A two-electron GaN quantum dot in a magnetic field

Two electrons move in a continuous plane with ħω₀ = 0.5 meV of parabolic confinement and a perpendicular field of 1 T. GaN is modelled by one band with m* = 0.2, dielectric constant 9.5 and |g*| = 2, taking 1 hartree = 27211.4 meV and μ_B = 0.057884 meV/T as exact. Is the ground state a singlet or a triplet?

Bounds on ε, on energies and on the fields at which levels change order are rounded outwards (lower ones down, upper ones up). Percentages come from the printed bounds.

In meV, ½ħω_c = 0.057884 × 1/0.2 = 0.289420, ħω = √(0.5² + 0.289420²) = 0.577723, and the effective hartree is 27211.4 × 0.2/9.5² = 60.3023. So the relative motion is p² + r²/4 + λ/r with λ = √(60.3023/0.577723) = 10.2166. If λ/r raises its lowest level of angular momentum m by ε, the energy is 0.577723(2 + m + ε) − 0.289420m, less 2 × 0.057884 × 1 = 0.11577 for the triplets of odd m. Only m ≥ 0 can win.

In the free state, Bazley gives ε ≥ min(λ/⟨r⟩, 2), and first order ε ≤ λ⟨r⟩/(2m + 1). The tangent 1/r ≥ 3/2a − r²/2a³ leaves an oscillator.
m | ⟨r⟩ | Bazley | a | tangent | first order
0 | √(π/2) | 2.000 | 2.8 | 5.4732 + 1(√0.0692 − 1), so 4.736 | 12.805
1 | (3/2)√(π/2) | 2.000 | 3 | 5.1083 + 2(√0.2432 − 1), so 4.094 | 6.403
2 | (15/8)√(π/2) | 2.000 | 3.2 | 4.7890 + 3(√0.3764 − 1), so 3.629 | 4.802
3 | (35/16)√(π/2) | 2.000 | 3.4 | 4.5073 + 4(√0.4801 − 1), so 3.278 | 4.002
4 | (315/128)√(π/2) | 2.000 | 3.6 | 4.2569 + 5(√0.5620 − 1), so 3.005 | 3.502

Now let f be that state times n powers of r. Rayleigh–Ritz gives upper bounds, and the inner projection λ/r ≥ λ|g⟩⟨g|r|g⟩⁻¹⟨g|, on the functions g = (free Hamiltonian − energy)f, gives lower ones.
m | at λ = 0 | simple bounds | n = 8
0 | 1.155 | [3.891, 8.554] | [4.31163, 4.31164]
1 | 1.328 | [3.693, 5.028] | [3.98873, 3.98874]
2 | 1.732 | [3.828, 4.507] | [4.03789, 4.03790]
3 | 1.905 | [3.798, 4.217] | [3.95302, 3.95303]
4 | 2.309 | [4.044, 4.332] | [4.16385, 4.16386]
The tangent at a = 3.9 puts m = 5 above 4.091 even with the Zeeman term, and rises by about 0.18 for each further m. So the ground state is the m = 3 triplet, with the m = 2 singlet 0.08486 to 0.08488 meV higher. Of the listed m, the simple bounds would leave m = 0, 1, 2, 3 and 4 open.

The first five m have these energies at other fields, where a higher m may lie lower.
B (T) | ħω | λ | m = 0 | m = 1 | m = 2 | m = 3 | m = 4
0 | √(0.25 + 0²) = 0.5000 | 10.98 | [3.870, 3.871] | [3.937, 3.938] | [4.122, 4.123] | [4.391, 4.392] | [4.716, 4.717]
0.25 | √(0.25 + 0.07236²) = 0.5052 | 10.93 | [3.900, 3.901] | [3.867, 3.868] | [4.011, 4.012] | [4.182, 4.183] | [4.467, 4.468]
0.5 | √(0.25 + 0.1447²) = 0.5205 | 10.76 | [3.988, 3.989] | [3.856, 3.857] | [3.965, 3.966] | [4.044, 4.045] | [4.298, 4.299]
1.5 | √(0.25 + 0.4341²) = 0.6622 | 9.543 | [4.776, 4.777] | [4.267, 4.268] | [4.272, 4.273] | [4.042, 4.043] | [4.232, 4.233]
2 | √(0.25 + 0.5788²) = 0.7649 | 8.879 | [5.324, 5.325] | [4.634, 4.635] | [4.606, 4.607] | [4.245, 4.246] | [4.430, 4.431]
3 | √(0.25 + 0.8683²) = 1.002 | 7.758 | [6.533, 6.534] | [5.491, 5.492] | [5.419, 5.420] | [4.824, 4.825] | [5.028, 5.029]

These selected pairs of levels provably change order:
m | n | between (T) | width/upper end | time
0 and 1 | 2 | not resolved | – | –
0 and 1 | 3 | not resolved | – | –
0 and 1 | 4 | 0.145 and 0.174 | 17% | 0.30 s
0 and 1 | 6 | 0.16819 and 0.16820 | 0.0059% | 0.21 s
1 and 3 | 8 | 0.91401 and 0.91402 | 0.0011% | 0.27 s
1 and 2 | 8 | 1.56544 and 1.56545 | 0.00064% | 0.24 s